Three qubits on a chain with ZZ coupling, and two modes with transverse coupling

With Pauli matrices X, Y, Z and untruncated oscillators a and b, in units of a's quantum,
H = 0.5(Z₁ + Z₂ + Z₃) − 0.5(Z₁Z₂ + Z₂Z₃) + a†a + 2b†b + 0.3(X₁ + X₂ + X₃)(a + a†) + 0.3(X₁ − X₃)(b + b†).
Bound the ground energy E from below, by sums of squares and by constraints on the ground state's moments.

Bounds are rounded outwards (lower ones down, upper ones up). Gaps and percentages come from the printed numbers.

H is real and commutes with Z₁Z₂Z₃(−1)^(a†a + b†b) and the relabelling (3 → 1, 1 → 3, b → −b). A Ritz state with up to 8 quanta gives E ≤ −2.63924098, which is S ≈ 0.139 below the uncoupled level at −2.500. Dropping the squares A†A with A = 0.3(X₁ + X₂ + X₃) + a and 2A†A with A = 0.15(X₁ − X₃) + b leaves −0.36 + 0.5(Z₁ + Z₂ + Z₃) − 0.18(X₁X₂ + X₂X₃) − 0.5(Z₁Z₂ + Z₂Z₃) − 0.09X₁X₃, so E ≥ −2.8853, a gap of 1.8 S.

Any other squares A†A may be dropped too, if what remains acts on the qubits alone. Letting A combine a, a†, b, b† and qubit operators of the same symmetry gives −2.6408, closing 99% of that gap. No single further pair of terms, a symmetrized Pauli operator times a lowering and a raising operator, gains much.

Pruned and rounded, such a certificate is H = R + Σ Qᵢⱼvᵢ†vⱼ, with Q positive semidefinite and given by its lower triangle:
v = (X₁ + X₃, i(Y₁ + Y₃), X₂, iY₂, a, a†),
Q = [0.194; −0.181, 0.181; 0.192, −0.182, 0.215; −0.189, 0.189, −0.212, 0.219; 0.201, −0.105, 0.196, −0.114, 0.933; 0.099, −0.105, 0.104, −0.114, 0, 0.067].
v = (X₁ − X₃, i(Y₁Z₂ − Z₂Y₃), i(Z₁Y₂ − Y₂Z₃), b, b†),
Q = [0.223; 0.206, 0.206; −0.132, −0.131, 0.085; 0.236, 0.065, −0.042, 1.978; 0.064, 0.065, −0.042, 0, 0.022].
Expanding reproduces H's terms with oscillators, here up to adjoints and relabelling:
X₁a: 0.201 + 0.099 = 0.3
X₂a: 0.196 + 0.104 = 0.3
X₁b: 0.236 + 0.064 = 0.3
a†a: 0.933 + 0.067 = 1
b†b: 1.978 + 0.022 = 2
iY₁a: 0.105 − 0.105 = 0
iY₂a: 0.114 − 0.114 = 0
iY₁Z₂b: −0.065 + 0.065 = 0
iZ₁Y₂b: 0.042 − 0.042 = 0
What remains is R = −2.301 + 0.138(Z₁ + Z₃) + 0.076Z₂ − 0.122(X₁X₂ + X₂X₃) − 0.114(Y₁Y₂ + Y₂Y₃) − 0.088(Z₁Z₂ + Z₂Z₃) + 0.058X₁X₃ + 0.05Y₁Y₃ + 0.17Z₁Z₃, whose lowest eigenvalue gives E ≥ −2.66. This short version closes 92% of the first gap.

Allowing every A that is linear in the oscillators is the same as minimizing ⟨H⟩ over moments of degree 2 with all ⟨A†A⟩ ≥ 0, and gives −2.63924124. An eigenstate also has ⟨[H, O]⟩ = 0.
A ground state has ⟨O†[H, O]⟩ ≥ 0 as well, since O cannot lower its energy. The cases that limit the fourth moments are
O = a²: ⟨0.6(X₁a†²a + X₂a†²a + X₃a†²a) + 2a†²a²⟩ ≤ 0.
O = ab: ⟨0.3(X₁a†b†a − X₃a†b†a + X₁a†b†b + X₂a†b†b + X₃a†b†b) + 3a†b†ab⟩ ≤ 0.
O = b²: ⟨0.6(X₁b†²b − X₃b†²b) + 4b†²b²⟩ ≤ 0.

In the table O runs over the products whose commutator fits the degree, and ⟨Oᵢ†[H, Oⱼ]⟩ is a positive matrix. A row keeps the bound from a subset of its constraints if that came out higher.
constraints | moments | lower bound | gap/S | time
degree 2: squares | 137 | −2.63924124 | 1.9e-6 | 30 ms
and [H, O] | 137 | −2.63924108 | 7.2e-7 | 40 ms
and O†[H, O] | 137 | −2.63924107 | 6.5e-7 | 0.3 s
degree 4: squares alone | 595 | −2.63924124 | 1.9e-6 | 0.8 s
and O†[H, O] for O = a², ab, b² | 595 | −2.63924116 | 1.3e-6 | 1 s
and [H, O] | 595 | −2.63924102 | 2.9e-7 | 2 s
and O†[H, O] | 595 | −2.63924102* | 2.9e-7 | 30 s
*Proved, but the solver was too inaccurate to tell whether these constraints give more.
Squares of degree 4 alone gain nothing, as their quartic terms cannot cancel. The solver's residuals are bounded with the ground state's ‖aᵏψ‖ ≤ 0.9ᵏ and ‖bᵏψ‖ ≤ 0.3ᵏ, which follow from taking those powers for O. Maximizing ⟨H⟩ under the last row's constraints gives E ≤ −2.6392372 with no trial state.

With ⟨H⟩ held below the Ritz bound, the sixth row encloses these moments of the equal mixture of ground states:
moment | first row's optimum (uncertified) | proved
⟨Z₁⟩ | −0.962 | [−0.9621, −0.9620]
⟨Z₂⟩ | −0.982 | [−0.9816, −0.9815]
⟨Z₁Z₂⟩ | 0.947 | [0.9472, 0.9473]
⟨X₁a⟩ | −0.129 | [−0.1289, −0.1288]
⟨X₂a⟩ | −0.107 | [−0.1066, −0.1065]
⟨X₁b⟩ | −0.074 | [−0.0742, −0.0741]
⟨a²⟩ | 0.109 | [0.1092, 0.1093]
⟨a†a⟩ | 0.045 | [0.0453, 0.0454]
⟨b†b⟩ | 0.011 | [0.0114, 0.0115]